Onsager's bound for 31 ions in a round harmonic trap

31 classical point ions move in three dimensions: 25 of kind A (charge q = 1, stiffness s = 1) and 6 of kind B (charge q = 1, stiffness s = 8). A pair at distance r has the energy qq′/r, and the trap gives each particle qsρ²/2, where ρ is its distance from the centre. A charge 4 of the same sign is fixed at the centre. Enclose the lowest energy E₀.

Bounds are rounded outwards (lower ones down, upper ones up). Percentage gaps come from the printed bounds.

Onsager's idea is to smear each charge over a ball of radius a. By Newton's theorem that can only lower the repulsions, and it adds the self-energy 3q²/(5a). The result is a charged fluid, whose energy is convex in its density, so it can't lie below the fluid's equilibrium.

The fluid. A layer that encloses the charge y balances at ρ³ = y/s, and adds (3/2)(sy²)^(1/3) per unit charge, whose integral is 0.9(sy⁵)^(1/3). Stiffer kinds lie inside, with empty gaps between them.
kind | y | ρ | energy
B | 4 to 10 | 0.794 to 1.077 | 65.406
A | 10 to 35 | 2.154 to 3.271 | 295.272
The total is 360.678.

Smearing also raises a particle's trap energy by (3/10)qsa². The two costs are least at a³ = q/s, when the ball has the fluid's density, and then total 0.9q²/a. The table uses the unrounded a.
kind | a | cost each | cost in all
A | 1 | 0.9 | 22.500
B | 0.5 | 1.8 | 10.800
Subtracting 33.300 gives E₀ ≥ 327.37.

The best of 300 numerical descents gives 327.37 ≤ E₀ ≤ 331.21. Its particles lie at these ρ:
kind | fluid | crystal | 2a | median distance to the nearest particle of any kind
A | 2.15–3.27 | 25 at 2.70–2.71 | 2.00 | 1.88
B | 0.79–1.08 | 6 at 0.89 | 1.00 | 1.26

Overlapping balls account for under 0.1% of the gap (uncertified, from unrounded values): 37 AA pairs within 2.00, the closest at 1.81. The rest is the smeared crystal's energy above the fluid's. Relative to the correlation energy, 29.47, by which the crystal undercuts the 360.678 of the fluid, the gap is 13%. Other shapes, each at its best size, do no better:
smearing | lower bound | gap
hollow spheres | 325.71 | 19%
Gaussian clouds | 326.24 | 17%
balls of one radius, 0.752 | 323.55 | 26%

By the virial theorem the trap holds a third of E₀, so in any ground state its energy is between 109.12 and 110.41.